From DQG towards DQG+T1+T2, one inequality at a time: NaO, (3e, 4o)

The bond length is set to 2.02 Å. H is the Coulomb Hamiltonian of 3 electrons in the 4 natural orbitals of a ²B₁ CASSCF/cc-pVDZ solution, with 8 inner orbitals (6 a₁, 1 b₁, 1 b₂) kept full. This finite model is defined by its integrals in double precision, and its lower bounds say nothing about the continuum.

Orbitals (C2v labels; outer means beyond the valence shells):
1 (b₂), 2 (b₁): O 2pπ
3 (b₂), 4 (b₁): outer O pπ

The determinant Φ with occupations |2100⟩ and unpaired spins up lies at −236.6659 hartree. E is H's lowest doublet eigenvalue, in millihartree (mEh) from there, and −E will be called the correlation energy. Starting from the DQG lower bound, how much does each short violated inequality of type T1 or T2 buy?

Energy bounds are rounded outwards (lower ones down, upper ones up). The gaps and percentages that follow come from the printed numbers, and are rounded up where marked ≤.

⟨H⟩ is linear in the one- and two-electron density matrices (the moments), so its minimum under conditions that every state obeys is a lower bound, here certified in interval arithmetic. The minimizing moments are called the optimum. With annihilators a, occupations n = a†a and their total N, ⟨B†B⟩ ≥ 0 for any linear combination B of monomials aa (D), a†a† (Q) or a†a (G). For aaa (T1) or a†aa (T2), the three-electron terms cancel in ⟨B†B + BB†⟩ ≥ 0. With S_z = S = 1/2, the sum rules are ⟨X(N↑ − 2)⟩ = ⟨X(N↓ − 1)⟩ = ⟨XS₊⟩ = 0 for X = 1 or a†a.

Full CI (10 ²B₁ functions) gives a state Ψ with the leading weights |2100⟩ 0.986, |0120⟩ 0.0073, |1011⟩ 0.0060, |1110⟩ 0.00064 and occupations 1.978, 0.994, 0.021, 0.006. Ψ proves E ≤ −27.2336 and is numerically exact, so a lower bound's gap to that is its own slack. DQG gives E ≥ −27.539, a gap of 1.1% of the correlation energy, and DQG+T1+T2 gives E ≥ −27.2337 (≤ 0.00037%, in 0.1 s). Each step below finds a few monomials that expose a violation in the last optimum, imposes the condition on all their combinations (a small block of its matrix), and minimizes again. Progress is given as a share of the way from DQG to DQG+T1+T2. Moments are uncertified, and those of the DQG optimum include the occupations 1.931, 1.041, 0.021, 0.007.

Step 1. The optimum violates T1 on orbitals 1, 2 [O 2pπ] and 3, 4 [outer O pπ]. Take B₁ = a₄↑a₂↓a₁↑, B₂ = a₄↓a₃↑a₂↑ and B₃ = a₃↓a₃↑a₁↑, with {B₁†, B₂} = 0 (braces are anticommutators).
rounded mean of | Ψ | DQG
{B₁†, B₁} = n₁↑n₂↓n₄↑ + (1−n₁↑)(1−n₂↓)(1−n₄↑) = 1 − n₁↑ − n₂↓ − n₄↑ + n₁↑n₂↓ + n₁↑n₄↑ + n₂↓n₄↑ | 0.00741 | 0.00728
{B₂†, B₂} = n₂↑n₃↑n₄↓ + (1−n₂↑)(1−n₃↑)(1−n₄↓) | 0.00350 | 0.00341
{B₃†, B₃} = n₁↑n₃↑n₃↓ + (1−n₁↑)(1−n₃↑)(1−n₃↓) | 0.00020 | 0.00016
{B₁†, B₃} = [n₁↑ + (1−n₁↑)]a†₂↓a†₄↑a₃↓a₃↑ = a†₂↓a†₄↑a₃↓a₃↑ | −0.00098 | −0.00104
{B₂†, B₃} = [n₃↑ + (1−n₃↑)]a†₂↑a†₄↓a₃↓a₁↑ = a†₂↑a†₄↓a₃↓a₁↑ | 0.00048 | 0.00068
For B = B₁ − B₂ + 5B₃, the last column gives ⟨B†B + BB†⟩ = 0.00728 + 0.00341 + 25×0.00016 − 10×0.00104 − 10×0.00068 = −0.00251, against 0.00131 in Ψ. Then E ≥ −27.518, up by 0.021, and 6.9% of the way.

Step 2. The optimum violates T1 on orbitals 1, 2 [O 2pπ] and 3, 4 [outer O pπ]. Take B₁ = a₄↑a₃↓a₃↑, B₂ = a₂↑a₁↓a₁↑, B₃ = a₃↓a₂↑a₁↑ and B₄ = a₄↑a₂↓a₂↑, with {B₁†, B₂} = 0.
rounded mean of | Ψ | after step 1
{B₁†, B₁} = n₃↑n₃↓n₄↑ + (1−n₃↑)(1−n₃↓)(1−n₄↑) = 1 − n₃↑ − n₃↓ − n₄↑ + n₃↑n₃↓ + n₃↑n₄↑ + n₃↓n₄↑ | 0.98585 | 0.98556
{B₂†, B₂} = n₁↑n₁↓n₂↑ + (1−n₁↑)(1−n₁↓)(1−n₂↑) | 0.98585 | 0.95983
{B₃†, B₃} = n₁↑n₂↑n₃↓ + (1−n₁↑)(1−n₂↑)(1−n₃↓) | 0.00251 | 0.00259
{B₄†, B₄} = n₂↑n₂↓n₄↑ + (1−n₂↑)(1−n₂↓)(1−n₄↑) | 0.00023 | 0.00028
{B₁†, B₃} = −[n₃↓ + (1−n₃↓)]a†₃↑a†₄↑a₂↑a₁↑ = −a†₃↑a†₄↑a₂↑a₁↑ | −0.04853 | −0.05030
{B₁†, B₄} = [n₄↑ + (1−n₄↑)]a†₃↑a†₃↓a₂↓a₂↑ = a†₃↑a†₃↓a₂↓a₂↑ | −0.00007 | −0.00035
{B₂†, B₃} = −[n₁↑n₂↑ − (1−n₁↑)(1−n₂↑)]a†₁↓a₃↓ = (1 − n₁↑ − n₂↑)a†₁↓a₃↓ | −0.01093 | −0.01051
{B₂†, B₄} = [n₂↑ + (1−n₂↑)]a†₁↑a†₁↓a₄↑a₂↓ = a†₁↑a†₁↓a₄↑a₂↓ | 0.01135 | 0.01159
{B₃†, B₄} = −[n₂↑ + (1−n₂↑)]a†₁↑a†₃↓a₄↑a₂↓ = −a†₁↑a†₃↓a₄↑a₂↓ | −0.00012 | 0.00021
For B = 2B₁ + B₂ + 34B₃ − 24B₄, the last column gives ⟨B†B + BB†⟩ = 4×0.98556 + 0.95983 + 1156×0.00259 + 576×0.00028 − 136×0.05030 + 96×0.00035 − 68×0.01051 − 48×0.01159 − 1632×0.00021 = −0.36353, against 0.27773 in Ψ. Then E ≥ −27.485, up by 0.033, and 18% of the way.

Step 3. The optimum violates T1 on orbitals 1, 2 [O 2pπ] and 3, 4 [outer O pπ]. Take B₁ = a₄↑a₂↓a₁↑, B₂ = a₄↓a₃↑a₂↑ and B₃ = a₄↑a₃↓a₂↑, with {B₁†, B₂} = 0.
rounded mean of | Ψ | after step 2
{B₁†, B₁} = n₁↑n₂↓n₄↑ + (1−n₁↑)(1−n₂↓)(1−n₄↑) = 1 − n₁↑ − n₂↓ − n₄↑ + n₁↑n₂↓ + n₁↑n₄↑ + n₂↓n₄↑ | 0.00741 | 0.00741
{B₂†, B₂} = n₂↑n₃↑n₄↓ + (1−n₂↑)(1−n₃↑)(1−n₄↓) | 0.00350 | 0.00357
{B₃†, B₃} = n₂↑n₃↓n₄↑ + (1−n₂↑)(1−n₃↓)(1−n₄↑) | 0.00053 | 0.00045
{B₁†, B₃} = [n₄↑ + (1−n₄↑)]a†₁↑a†₂↓a₃↓a₂↑ = a†₁↑a†₂↓a₃↓a₂↑ | 0.00176 | 0.00172
{B₂†, B₃} = [n₂↑ + (1−n₂↑)]a†₃↑a†₄↓a₄↑a₃↓ = a†₃↑a†₄↓a₄↑a₃↓ | −0.00060 | −0.00071
For B = B₁ − B₂ − 4B₃, the last column gives ⟨B†B + BB†⟩ = 0.00741 + 0.00357 + 16×0.00045 − 8×0.00172 − 8×0.00071 = −0.00126, against 0.00051 in Ψ. Then E ≥ −27.458, up by 0.027, and 27% of the way.

Step 4. The optimum violates T1 on orbitals 1, 2 [O 2pπ] and 3, 4 [outer O pπ]. Take B₁ = a₂↑a₁↓a₁↑, B₂ = a₄↑a₃↑a₁↓, B₃ = a₄↑a₁↓a₁↑ and B₄ = a₃↑a₂↑a₁↓.
rounded mean of | Ψ | after step 3
{B₁†, B₁} = n₁↑n₁↓n₂↑ + (1−n₁↑)(1−n₁↓)(1−n₂↑) = 1 − n₁↑ − n₁↓ − n₂↑ + n₁↑n₁↓ + n₁↑n₂↑ + n₁↓n₂↑ | 0.98585 | 0.96245
{B₂†, B₂} = n₁↓n₃↑n₄↑ + (1−n₁↓)(1−n₃↑)(1−n₄↑) | 0.00251 | 0.02573
{B₃†, B₃} = n₁↑n₁↓n₄↑ + (1−n₁↑)(1−n₁↓)(1−n₄↑) | 0.00732 | 0.00738
{B₄†, B₄} = n₁↓n₂↑n₃↑ + (1−n₁↓)(1−n₂↑)(1−n₃↑) | 0.00360 | 0.00368
{B₁†, B₂} = −[n₁↓ + (1−n₁↓)]a†₁↑a†₂↑a₄↑a₃↑ = −a†₁↑a†₂↑a₄↑a₃↑ | −0.04853 | −0.04941
{B₁†, B₃} = [n₁↑n₁↓ − (1−n₁↑)(1−n₁↓)]a†₂↑a₄↑ = −(1 − n₁↑ − n₁↓)a†₂↑a₄↑ | −0.00146 | −0.00098
{B₁†, B₄} = [n₁↓n₂↑ − (1−n₁↓)(1−n₂↑)]a†₁↑a₃↑ = −(1 − n₁↓ − n₂↑)a†₁↑a₃↑ | −0.00948 | −0.00932
{B₂†, B₃} = −[n₁↓n₄↑ − (1−n₁↓)(1−n₄↑)]a†₃↑a₁↑ = (1 − n₁↓ − n₄↑)a†₃↑a₁↑ | −0.00087 | −0.00198
{B₂†, B₄} = −[n₁↓n₃↑ − (1−n₁↓)(1−n₃↑)]a†₄↑a₂↑ = (1 − n₁↓ − n₃↑)a†₄↑a₂↑ | 0.00112 | 0.00014
{B₃†, B₄} = −[n₁↓ + (1−n₁↓)]a†₁↑a†₄↑a₃↑a₂↑ = −a†₁↑a†₄↑a₃↑a₂↑ | −0.00505 | −0.00513
For B = B₁ + 4B₂ + 33B₃ + 46B₄, the last column gives ⟨B†B + BB†⟩ = 0.96245 + 16×0.02573 + 1089×0.00738 + 2116×0.00368 − 8×0.04941 − 66×0.00098 − 92×0.00932 − 264×0.00198 + 368×0.00014 − 3036×0.00513 = −0.16545, against 0.10901 in Ψ. Then E ≥ −27.429, up by 0.029, and 36% of the way.

Step 5. The optimum violates T1 on orbitals 1, 2 [O 2pπ] and 3, 4 [outer O pπ]. Take B₁ = a₄↓a₄↑a₃↑, B₂ = a₂↓a₂↑a₁↑ and B₃ = a₄↓a₂↑a₁↑, with {B₁†, B₂} = 0.
rounded mean of | Ψ | after step 4
{B₁†, B₁} = n₃↑n₄↑n₄↓ + (1−n₃↑)(1−n₄↑)(1−n₄↓) = 1 − n₃↑ − n₄↑ − n₄↓ + n₃↑n₄↑ + n₃↑n₄↓ + n₄↑n₄↓ | 0.98593 | 0.98566
{B₂†, B₂} = n₁↑n₂↑n₂↓ + (1−n₁↑)(1−n₂↑)(1−n₂↓) | 0.00243 | 0.02156
{B₃†, B₃} = n₁↑n₂↑n₄↓ + (1−n₁↑)(1−n₂↑)(1−n₄↓) | 0.00243 | 0.00253
{B₁†, B₃} = [n₄↓ + (1−n₄↓)]a†₃↑a†₄↑a₂↑a₁↑ = a†₃↑a†₄↑a₂↑a₁↑ | 0.04853 | 0.04968
{B₂†, B₃} = [n₁↑n₂↑ − (1−n₁↑)(1−n₂↑)]a†₂↓a₄↓ = −(1 − n₁↑ − n₂↑)a†₂↓a₄↓ | 0.00000 | −0.00116
For B = B₁ − B₂ − 19B₃, the last column gives ⟨B†B + BB†⟩ = 0.98566 + 0.02156 + 361×0.00253 − 38×0.04968 − 38×0.00116 = −0.01137, against 0.02145 in Ψ. Then E ≥ −27.427, up by 0.002, and 37% of the way.

Step 6. The optimum violates T1 on orbitals 1, 2 [O 2pπ] and 3, 4 [outer O pπ]. Take B₁ = a₄↑a₃↓a₃↑, B₂ = a₂↑a₁↓a₁↑, B₃ = a₃↓a₃↑a₂↑ and B₄ = a₃↓a₂↑a₁↑, with {B₁†, B₂} = 0.
rounded mean of | Ψ | after step 5
{B₁†, B₁} = n₃↑n₃↓n₄↑ + (1−n₃↑)(1−n₃↓)(1−n₄↑) = 1 − n₃↑ − n₃↓ − n₄↑ + n₃↑n₃↓ + n₃↑n₄↑ + n₃↓n₄↑ | 0.985851 | 0.985597
{B₂†, B₂} = n₁↑n₁↓n₂↑ + (1−n₁↑)(1−n₁↓)(1−n₂↑) | 0.985851 | 0.968868
{B₃†, B₃} = n₂↑n₃↑n₃↓ + (1−n₂↑)(1−n₃↑)(1−n₃↓) | 0.007315 | 0.007363
{B₄†, B₄} = n₁↑n₂↑n₃↓ + (1−n₁↑)(1−n₂↑)(1−n₃↓) | 0.002511 | 0.002623
{B₁†, B₃} = [n₃↑n₃↓ − (1−n₃↑)(1−n₃↓)]a†₄↑a₂↑ = −(1 − n₃↑ − n₃↓)a†₄↑a₂↑ | 0.001463 | 0.001898
{B₁†, B₄} = −[n₃↓ + (1−n₃↓)]a†₃↑a†₄↑a₂↑a₁↑ = −a†₃↑a†₄↑a₂↑a₁↑ | −0.048534 | −0.049670
{B₂†, B₃} = [n₂↑ + (1−n₂↑)]a†₁↑a†₁↓a₃↓a₃↑ = a†₁↑a†₁↓a₃↓a₃↑ | −0.084911 | −0.083995
{B₂†, B₄} = −[n₁↑n₂↑ − (1−n₁↑)(1−n₂↑)]a†₁↓a₃↓ = (1 − n₁↑ − n₂↑)a†₁↓a₃↓ | −0.010933 | −0.010668
{B₃†, B₄} = −[n₂↑n₃↓ − (1−n₂↑)(1−n₃↓)]a†₃↑a₁↑ = (1 − n₂↑ − n₃↓)a†₃↑a₁↑ | 0.000870 | 0.000736
For B = 2B₁ + 3B₂ + 27B₃ + 40B₄, the last column gives ⟨B†B + BB†⟩ = 4×0.985597 + 9×0.968868 + 729×0.007363 + 1600×0.002623 + 108×0.001898 − 160×0.049670 − 162×0.083995 − 240×0.010668 + 2160×0.000736 = −0.093339, against 0.058560 in Ψ. Then E ≥ −27.425, up by 0.002, and 37% of the way.

Step 7. The optimum violates T1 on orbitals 1, 2 [O 2pπ] and 3, 4 [outer O pπ]. Take B₁ = a₄↑a₃↓a₃↑, B₂ = a₄↑a₃↓a₁↑, B₃ = a₃↓a₂↑a₁↑ and B₄ = a₃↑a₂↓a₁↑.
rounded mean of | Ψ | after step 6
{B₁†, B₁} = n₃↑n₃↓n₄↑ + (1−n₃↑)(1−n₃↓)(1−n₄↑) = 1 − n₃↑ − n₃↓ − n₄↑ + n₃↑n₃↓ + n₃↑n₄↑ + n₃↓n₄↑ | 0.985851 | 0.985599
{B₂†, B₂} = n₁↑n₃↓n₄↑ + (1−n₁↑)(1−n₃↓)(1−n₄↑) | 0.003597 | 0.003655
{B₃†, B₃} = n₁↑n₂↑n₃↓ + (1−n₁↑)(1−n₂↑)(1−n₃↓) | 0.002511 | 0.002627
{B₄†, B₄} = n₁↑n₂↓n₃↑ + (1−n₁↑)(1−n₂↓)(1−n₃↑) | 0.000491 | 0.000500
{B₁†, B₂} = [n₃↓n₄↑ − (1−n₃↓)(1−n₄↑)]a†₃↑a₁↑ = −(1 − n₃↓ − n₄↑)a†₃↑a₁↑ | 0.009481 | 0.010370
{B₁†, B₃} = −[n₃↓ + (1−n₃↓)]a†₃↑a†₄↑a₂↑a₁↑ = −a†₃↑a†₄↑a₂↑a₁↑ | −0.048534 | −0.049697
{B₁†, B₄} = [n₃↑ + (1−n₃↑)]a†₃↓a†₄↑a₂↓a₁↑ = a†₃↓a†₄↑a₂↓a₁↑ | −0.000122 | −0.000222
{B₂†, B₃} = −[n₁↑n₃↓ − (1−n₁↑)(1−n₃↓)]a†₄↑a₂↑ = (1 − n₁↑ − n₃↓)a†₄↑a₂↑ | −0.001119 | −0.001200
{B₂†, B₄} = [n₁↑ + (1−n₁↑)]a†₃↓a†₄↑a₃↑a₂↓ = a†₃↓a†₄↑a₃↑a₂↓ | 0.001220 | 0.001229
{B₃†, B₄} = [n₁↑ + (1−n₁↑)]a†₂↑a†₃↓a₃↑a₂↓ = a†₂↑a†₃↓a₃↑a₂↓ | −0.000221 | −0.000147
For B = B₁ + 8B₂ + 20B₃ − 12B₄, the last column gives ⟨B†B + BB†⟩ = 0.985599 + 64×0.003655 + 400×0.002627 + 144×0.000500 + 16×0.010370 − 40×0.049697 + 24×0.000222 − 320×0.001200 − 192×0.001229 + 480×0.000147 = −0.023721, against 0.018187 in Ψ. Then E ≥ −27.424, up by 0.001, and 38% of the way.

Step 8. The optimum violates T1 on orbitals 2 [O 2pπ] and 3, 4 [outer O pπ]. Take B₁ = a₄↓a₃↑a₂↑, B₂ = a₃↑a₂↓a₂↑ and B₃ = a₄↑a₃↓a₂↑.
rounded mean of | Ψ | after step 7
{B₁†, B₁} = n₂↑n₃↑n₄↓ + (1−n₂↑)(1−n₃↑)(1−n₄↓) = 1 − n₂↑ − n₃↑ − n₄↓ + n₂↑n₃↑ + n₂↑n₄↓ + n₃↑n₄↓ | 0.003500 | 0.003602
{B₂†, B₂} = n₂↑n₂↓n₃↑ + (1−n₂↑)(1−n₂↓)(1−n₃↑) | 0.003500 | 0.003536
{B₃†, B₃} = n₂↑n₃↓n₄↑ + (1−n₂↑)(1−n₃↓)(1−n₄↑) | 0.000529 | 0.000533
{B₁†, B₂} = −[n₂↑n₃↑ − (1−n₂↑)(1−n₃↑)]a†₄↓a₂↓ = (1 − n₂↑ − n₃↑)a†₄↓a₂↓ | 0.000000 | 0.000087
{B₁†, B₃} = [n₂↑ + (1−n₂↑)]a†₃↑a†₄↓a₄↑a₃↓ = a†₃↑a†₄↓a₄↑a₃↓ | −0.000604 | −0.000639
{B₂†, B₃} = [n₂↑ + (1−n₂↑)]a†₂↓a†₃↑a₄↑a₃↓ = a†₂↓a†₃↑a₄↑a₃↓ | 0.001220 | 0.001237
For B = B₁ − 2B₂ + 5B₃, the last column gives ⟨B†B + BB†⟩ = 0.003602 + 4×0.003536 + 25×0.000533 − 4×0.000087 − 10×0.000639 − 20×0.001237 = −0.000407, against 0.000285 in Ψ. Then E ≥ −27.418, up by 0.006, and 40% of the way.

Some later steps, taken in the same way:
step | type | the block's lowest eigenvalue | E ≥ | of the way | gap over −E
10 | T1 | −0.000036 | −27.409 | 43% | 0.64%
15 | T1 | −0.000036 | −27.390 | 49% | 0.57%
20 | T1 | −0.000017 | −27.382 | 51% | 0.54%
29 | T1 | −0.000003 | −27.377 | 53% | 0.53%

At step 10, withdrawing the block of step 1, 2, 3, 4, 5, 6, 7 or 8 would cost 0.011, 0.019, under 0.001, 0.042, 0.004, 0.004, 0.001 or 0.004 mEh. After step 29 the search finds nothing more to add. After step 29, the whole matrices still have an eigenvalue of −0.00006 in T1 and −0.00023 in T2.